Ground-state positivity for an Ising model with transverse fields on some sites on two triangles that share a side

Each site has a spin ½ with Pauli matrices X, Y, Z, and a string is a product of these. Without a trial state, bound ⟨O⟩ from below in every ground state, for
  (a) H = −Z₁Z₂ − Z₁Z₃ − Z₂Z₃ + 2Z₂Z₄ + 2Z₃Z₄ − 3X₁ − 4X₂ − X₄
    O = Z₂Z₃
  (b) H = −Z₁Z₂ − Z₁Z₃ − 2Z₂Z₃ − Z₂Z₄ − Z₃Z₄ − X₁ − 3X₂ − 2X₃
    O = X₁
  (c) H = −Z₁Z₂ − 2Z₁Z₃ − Z₂Z₃ − Z₂Z₄ − 2Z₃Z₄ − 3X₁ − X₃ − X₄
    O = Z₂Z₃
  (d) H = −Z₁Z₂ − Z₁Z₃ − 3Z₂Z₃ − Z₂Z₄ − Z₃Z₄ − X₁ − X₃ − 2X₄
    O = Z₁Z₂

Lower bounds are rounded down. Percentages come from the rounded numbers as printed.

(a) No operator A can lower a ground state's energy E₀, so ⟨A†[H, A]⟩ = ⟨A†(H − E₀)A⟩ ≥ 0. Write Re for the Hermitian part. Squares have nonnegative means in any state. A commutator with H has mean 0 in any eigenstate. Take
  A₁ = 9Y₂ − 7iX₂Z₃ + 7iZ₂
    [H, A₁] = 18iZ₁X₂ − 14Z₁Y₂Z₃ + 18iX₂Z₃ − 70Y₂ − 36iX₂Z₄ + 28Y₂Z₃Z₄ − 72iZ₂
    Re(A₁†[H, A₁]) = −1260 + 260Z₁Z₂ − 252Z₁Z₃ + 98Z₁X₂Z₃ + 652Z₂Z₃ − 520Z₂Z₄ + 504Z₃Z₄ − 196X₂Z₃Z₄ + 1138X₂
  A₂ = 9X₃ + 2iZ₂Y₃ − iZ₁Y₃ − 4iY₃Z₄
    [H, A₂] = −2Z₁Z₂X₃ − 18iZ₁Y₃ − 18iZ₂Y₃ − 18X₃ + 4Z₁X₃Z₄ + 16Z₂X₃Z₄ + 36iY₃Z₄ + 6Y₁Y₃ − 16Y₂Y₃ + 8Y₃Y₄
    Re(A₂†[H, A₂]) = −324 − 36Z₁Z₂ + 164Z₁Z₃ + 260Z₂Z₃ + 72Z₁Z₄ + 288Z₂Z₄ − 424Z₃Z₄ + 6X₁ + 32X₂ + 32X₄
  A₃ = 8 − 8X₂ − 3iY₂Z₃ − 2iZ₁Y₂ + 2iY₂Z₄
    A₃†A₃ = 145 − 48Z₂Z₃ − 32Z₁Z₂ + 32Z₂Z₄ − 128X₂ + 12Z₁Z₃ − 12Z₃Z₄ − 8Z₁Z₄
  i[H, Y₂Z₃]/2 = −Z₁X₂Z₃ − X₂ + 2X₂Z₃Z₄ + 4Z₂Z₃, whose mean is 0
Let W = Re(A₁†[H, A₁]) + Re(A₂†[H, A₂]) + 7A₃†A₃ + 98(i[H, Y₂Z₃]/2), and compare it with O term by term:
operator | coefficient in W | in 968·O
Z₂Z₃ | 652 + 260 + 7·(−48) + 98·4 = 968 | 968
Z₁Z₂ | 260 − 36 + 7·(−32) = 0 | 0
Z₁Z₃ | −252 + 164 + 7·12 = −4 | 0
Z₁X₂Z₃ | 98 + 98·(−1) = 0 | 0
Z₂Z₄ | −520 + 288 + 7·32 = −8 | 0
Z₃Z₄ | 504 − 424 + 7·(−12) = −4 | 0
X₂Z₃Z₄ | −196 + 98·2 = 0 | 0
X₂ | 1138 + 32 + 7·(−128) + 98·(−1) = 176 | 0
Z₁Z₄ | 72 + 7·(−8) = 16 | 0
X₁ | 6 | 0
X₄ | 32 | 0
1 | −1260 − 324 + 7·145 = −569 | 0
So 968·O = W + 569 + 4Z₁Z₃ + 8Z₂Z₄ + 4Z₃Z₄ − 176X₂ − 16Z₁Z₄ − 6X₁ − 32X₄. As ⟨W⟩ ≥ 0 and no string's mean exceeds 1 in size, ⟨O⟩ ≥ (569 − 4 − 8 − 4 − 176 − 16 − 6 − 32)/968 = 323/968 ≥ 0.3336.

Numerically (uncertified) the least mean is 0.628, of which the bound proves 53%.

(b) Take
  A₁ = 2Z₁ − iY₁
    [H, A₁] = 2X₁Z₂ + 2X₁Z₃ + 4iY₁ − 2Z₁
    Re(A₁†[H, A₁]) = −8 + 2Z₁Z₂ + 2Z₁Z₃ + 10X₁
  A₂ = 9Z₁ − 4iY₁ − 4Z₂ − 4Z₃
    A₂†A₂ = 129 − 72X₁ − 72Z₁Z₂ − 72Z₁Z₃ + 32Z₂Z₃
Let W = 36Re(A₁†[H, A₁]) + A₂†A₂:
operator | in W | in 288·O
X₁ | 36·10 − 72 = 288 | 288
Z₁Z₂ | 36·2 − 72 = 0 | 0
Z₁Z₃ | 36·2 − 72 = 0 | 0
Z₂Z₃ | 32 | 0
1 | 36·(−8) + 129 = −159 | 0
So 288·O = W + 159 − 32Z₂Z₃. Thus ⟨O⟩ ≥ (159 − 32)/288 = 127/288 ≥ 0.4409.

Numerically the least mean is 0.594, of which the bound proves 74%.

(c) Take
  A₁ = 9Y₂ − 8iX₂Z₃
    [H, A₁] = 18iZ₁X₂ − 16Z₁Y₂Z₃ + 18iX₂Z₃ − 16Y₂ + 18iX₂Z₄ − 16Y₂Z₃Z₄ + 16X₂Y₃
    Re(A₁†[H, A₁]) = −288 + 290Z₁Z₂ − 288Z₁Z₃ + 290Z₂Z₃ + 290Z₂Z₄ − 288Z₃Z₄ + 128X₃
  A₂ = 3Y₃ − 3iZ₂X₃ + iZ₃
    [H, A₂] = −12Z₁Z₂Y₃ + 12iZ₁X₃ + 6iZ₂X₃ − 8Y₃ − 12Z₂Y₃Z₄ + 12iX₃Z₄ − 6iZ₃
    Re(A₂†[H, A₂]) = −48 − 72Z₁Z₂ + 72Z₁Z₃ + 12Z₁Z₂X₃ + 42Z₂Z₃ − 72Z₂Z₄ + 72Z₃Z₄ + 12Z₂X₃Z₄ + 26X₃
  A₃ = 5 − 6X₃ − 4iZ₂Y₃
    A₃†A₃ = 77 − 60X₃ − 48Z₂Z₃
  i[H, Z₂Y₃]/2 = −2Z₁Z₂X₃ − X₃ − 2Z₂X₃Z₄ + Z₂Z₃, whose mean is 0
Let W = 3Re(A₁†[H, A₁]) + 12Re(A₂†[H, A₂]) + 10A₃†A₃ + 72(i[H, Z₂Y₃]/2):
operator | in W | in 966·O
Z₂Z₃ | 3·290 + 12·42 + 10·(−48) + 72 = 966 | 966
Z₁Z₂ | 3·290 + 12·(−72) = 6 | 0
Z₁Z₃ | 3·(−288) + 12·72 = 0 | 0
Z₂Z₄ | 3·290 + 12·(−72) = 6 | 0
Z₃Z₄ | 3·(−288) + 12·72 = 0 | 0
X₃ | 3·128 + 12·26 + 10·(−60) + 72·(−1) = 24 | 0
Z₁Z₂X₃ | 12·12 + 72·(−2) = 0 | 0
Z₂X₃Z₄ | 12·12 + 72·(−2) = 0 | 0
1 | 3·(−288) + 12·(−48) + 10·77 = −670 | 0
So 966·O = W + 670 − 6Z₁Z₂ − 6Z₂Z₄ − 24X₃. Thus ⟨O⟩ ≥ (670 − 6 − 6 − 24)/966 = 317/483 ≥ 0.6563.

Numerically the least mean is 0.964, of which the bound proves 68%.

(d) Take
  A₁ = 4Y₁ − 10iX₁Z₂ + 2iX₁Z₃ + 3Y₁Z₂Z₃
    [H, A₁] = 14iX₁Z₂ − 16Y₁ − 16Y₁Z₂Z₃ + 14iX₁Z₃ − 8iZ₁ − 6iZ₁Z₂Z₃ − 4X₁Y₃ + 6iY₁Z₂Y₃
    Re(A₁†[H, A₁]) = −224 + 226Z₁Z₂ − 224Z₂Z₃ + 226Z₁Z₃ + 50X₁ + 48X₁Z₂Z₃ + 26X₃ + 24Z₁Z₂X₃
  A₂ = 3Y₂ − iZ₁X₂ + Z₁Y₂Z₃ − 3iX₂Z₃ + iX₂Z₄
    [H, A₂] = 12iZ₁X₂ − 18Y₂ + 20iX₂Z₃ − 12Z₁Y₂Z₃ + 2iZ₁X₂Z₃Z₄ + 6iX₂Z₄ + 2Y₁X₂ + 2iY₁Y₂Z₃ + 2iZ₁Y₂Y₃ + 6X₂Y₃ − 4X₂Y₄
    Re(A₂†[H, A₂]) = −132 + 110Z₁Z₂ + 138Z₂Z₃ − 108Z₁Z₃ + 2Z₂Z₄ + 4X₁ − 4X₁Z₂Z₃ + 20X₃ + 4X₄ − 12Z₁Z₂X₃
  i[H, Y₁Z₂]/2 = −X₁ − X₁Z₂Z₃ + Z₁Z₂, whose mean is 0
Let W = Re(A₁†[H, A₁]) + 2Re(A₂†[H, A₂]) + 42(i[H, Y₁Z₂]/2):
operator | in W | in 488·O
Z₁Z₂ | 226 + 2·110 + 42 = 488 | 488
Z₂Z₃ | −224 + 2·138 = 52 | 0
Z₁Z₃ | 226 + 2·(−108) = 10 | 0
X₁ | 50 + 2·4 + 42·(−1) = 16 | 0
X₁Z₂Z₃ | 48 + 2·(−4) + 42·(−1) = −2 | 0
X₃ | 26 + 2·20 = 66 | 0
Z₁Z₂X₃ | 24 + 2·(−12) = 0 | 0
Z₂Z₄ | 2·2 = 4 | 0
X₄ | 2·4 = 8 | 0
1 | −224 + 2·(−132) = −488 | 0
So 488·O = W + 488 − 52Z₂Z₃ − 10Z₁Z₃ − 16X₁ + 2X₁Z₂Z₃ − 66X₃ − 4Z₂Z₄ − 8X₄. Thus ⟨O⟩ ≥ (488 − 52 − 10 − 16 − 2 − 66 − 4 − 8)/488 = 165/244 ≥ 0.6762.

Numerically the least mean is 0.891, of which the bound proves 76%.